Confining the equilibrium size of ¹A₁′ in two electrons on charges 1/2, 1/3, 1/3 and 1/3 (centred triangle)

Two electrons move in the continuum around fixed point charges: X(2), X(3) and X(4) form an equilateral triangle, at a distance R from X(1) at its centre. In atomic units Ĥ = h₁ + h₂ + 1/r₁₂ + C/R, with h = −∇²/2 − (1/2)/r_X(1) − (1/3)/r_X(2) − (1/3)/r_X(3) − (1/3)/r_X(4). Here C/R is the centres' exact repulsion, so C is 3·(1/6)/1 + 3·(1/9)/1.732 ≈ 0.692. The point group is D3h, with X(1) at (0, 0, 0)R, X(2) at (1.00, 0, 0)R, X(3) at (−0.50, 0.87, 0)R and X(4) at (−0.50, −0.87, 0)R. E(R) is the lowest level in ¹A₁′ (totally symmetric). Where is its minimum, with the shape held fixed?

Bounds are rounded outwards (lower ones down, upper ones up), C is rounded down in the bound for small R, and each chord's constant term comes from its rounded slope. Gaps and percentages come from the printed numbers, and the gaps are rounded up.

At each size, h is replaced by certified lower bounds on its levels, and 1/r₁₂ by the smaller (Q r₁₂ Q)⁻¹ on a set Q of orbital pairs. That is Bazley's lower bound on E, and it also gives a ρ below the next level. A normalized ψ of K correlated Gaussians gives the upper bound λ, with residual r = (Ĥ − λ)ψ. For a shift c that makes Ĥ + c positive, (Ĥ − E)(Ĥ − ρ)/(Ĥ + c) ≥ 0. This weighted form of Temple's inequality puts E within the gap μ(ρ + c)/(ρ − λ) of λ, for a certified μ ≥ ⟨r|(Ĥ + c)⁻¹|r⟩, rounded up far enough to cover the rounding of λ. An uncertified scan with a small basis locates the well and guides the choice of sizes. At R = 1.81, where ρ = −0.250 and c = 1.468:

K | λ | weighted gap
8 | −0.3741 | 0.00271·1.218/0.1241 ≤ 0.0266
16 | −0.37516 | 0.000358·1.218/0.12516 ≤ 0.00349
32 | −0.375288 | 4.31×10⁻⁵·1.218/0.125288 ≤ 0.000420
64 | −0.3753029 | 3.23×10⁻⁶·1.218/0.1253029 ≤ 0.0000314
128 | −0.37530401 | 3.15×10⁻⁷·1.218/0.12530401 ≤ 0.00000307

The well's lowest upper bound is U = −0.37530401, at R = 1.81. Other sizes, each with its own c, can do with fewer Gaussians where they lie well above that:

R | Bazley | ρ | K | λ | weighted gap | best lower bound L | seconds
0.6 | −0.0255 | 0.204 | 8 | −0.0100 | 0.00276·2.39/0.2140 ≤ 0.0309 | −0.0255 | 13
1.3 | −0.3619 | −0.199 | 32 | −0.353604 | 4.00×10⁻⁵·1.439/0.154604 ≤ 0.000373 | −0.353977 | 17
1.67 | −0.3820 | −0.242 | 64 | −0.3742026 | 3.82×10⁻⁶·1.274/0.1322026 ≤ 0.0000369 | −0.3742395 | 26
1.773 | −0.3825 | −0.248 | 128 | −0.37523743 | 3.39×10⁻⁷·1.232/0.12723743 ≤ 0.00000329 | −0.37524072 | 50
1.798 | −0.3823 | −0.249 | 128 | −0.37529815 | 3.09×10⁻⁷·1.216/0.12629815 ≤ 0.00000298 | −0.37530113 | 57
1.81 | −0.3823 | −0.250 | 128 | −0.37530401 | 3.15×10⁻⁷·1.218/0.12530401 ≤ 0.00000307 | −0.37530708 | 63
1.819 | −0.3822 | −0.251 | 128 | −0.37529885 | 3.88×10⁻⁷·1.219/0.12429885 ≤ 0.00000381 | −0.37530266 | 61
1.84 | −0.3821 | −0.251 | 128 | −0.37525630 | 3.75×10⁻⁷·1.203/0.12425630 ≤ 0.00000364 | −0.37525994 | 57
1.93 | −0.3812 | −0.255 | 64 | −0.3746345 | 4.34×10⁻⁶·1.177/0.1196345 ≤ 0.0000427 | −0.3746772 | 22
2.3 | −0.3718 | −0.262 | 32 | −0.367009 | 4.97×10⁻⁵·1.067/0.105009 ≤ 0.000506 | −0.367515 | 14
4.5 | −0.2977 | −0.245 | 8 | −0.2947 | 0.00227·0.702/0.0497 ≤ 0.0321 | −0.2977 | 12
9.5 | −0.2153 | −0.211 | 8 | −0.2131 | 0.00266·0.657/0.0021 ≤ 0.8322 | −0.2153 | 12
20 | −0.1919 | −0.193 | 8 | −0.1899 | no bound | −0.1919 | 42

Scaling lengths by R turns R²Ĥ into a kinetic energy plus R times a fixed potential, so R²E is concave and lies above its chords. Between sizes a and b, R²(E − U) is therefore at least its own chord less |U|(R − a)(b − R). Give each size with L > U the reach w = R√((L − U)/|U|), rounded down. By Cauchy–Schwarz, E stays above U between two sizes whose reaches add up to more than the step between them:

R | L − U | w | w + next w, against the step
0.6 | 0.34980401 | 0.579 | 0.888 > 0.7
1.3 | 0.02132701 | 0.309 | 0.3979 > 0.37
1.67 | 0.00106451 | 0.0889 | 0.1119 > 0.103
1.773 | 0.00006329 | 0.023 | 0.02798 > 0.025
1.798 | 0.00000288 | 0.00498 | —
1.81 | −0.00000307 | no reach | —
1.819 | 0.00000135 | 0.00344 | 0.02334 > 0.021
1.84 | 0.00004407 | 0.0199 | 0.0987 > 0.09
1.93 | 0.00062681 | 0.0788 | 0.4098 > 0.37
2.3 | 0.00778901 | 0.331 | 2.371 > 2.2
4.5 | 0.07760401 | 2.04 | 8.24 > 5
9.5 | 0.16000401 | 6.2 | 20.1 > 10.5
20 | 0.18340401 | 13.9 | —

For small R, uniting the centres and dropping the electrons' repulsion (1s², charge 3/2) gives E ≥ −2.25 + 0.6924/R, which is at least 0.05 up to R = 0.3. Its reach there is 0.319, and 0.898 > 0.3 joins it to R = 0.6. For large R, the lowest level of h is above −0.1751 at R = 20 and never falls on stretching (Lieb and Simon), so from there on E ≥ −0.3502 > U. Over all R, then, E is lowest between R = 1.798 and 1.819 (±0.58%). The chords there, rounded down to R²E ≥ 1.22429316 − 1.35571088R and 1.23271609 − 1.36036443R, keep E above −0.3753089 and −0.3753078, so that minimum is in [−0.3753089, −0.37530401]. The minimum is between 0.19474845 and 0.1947534 below separated centres with one 1s electron on a charge 1/2 and one 1s electron on a charge 1/3 (−1/8 − 1/18 = −13/72), a depth known to ±0.0013%. Other ways of breaking up, or of changing shape, may lie lower. Bazley's bounds alone first exceed U at R = 1.3 and 2.3, going outwards.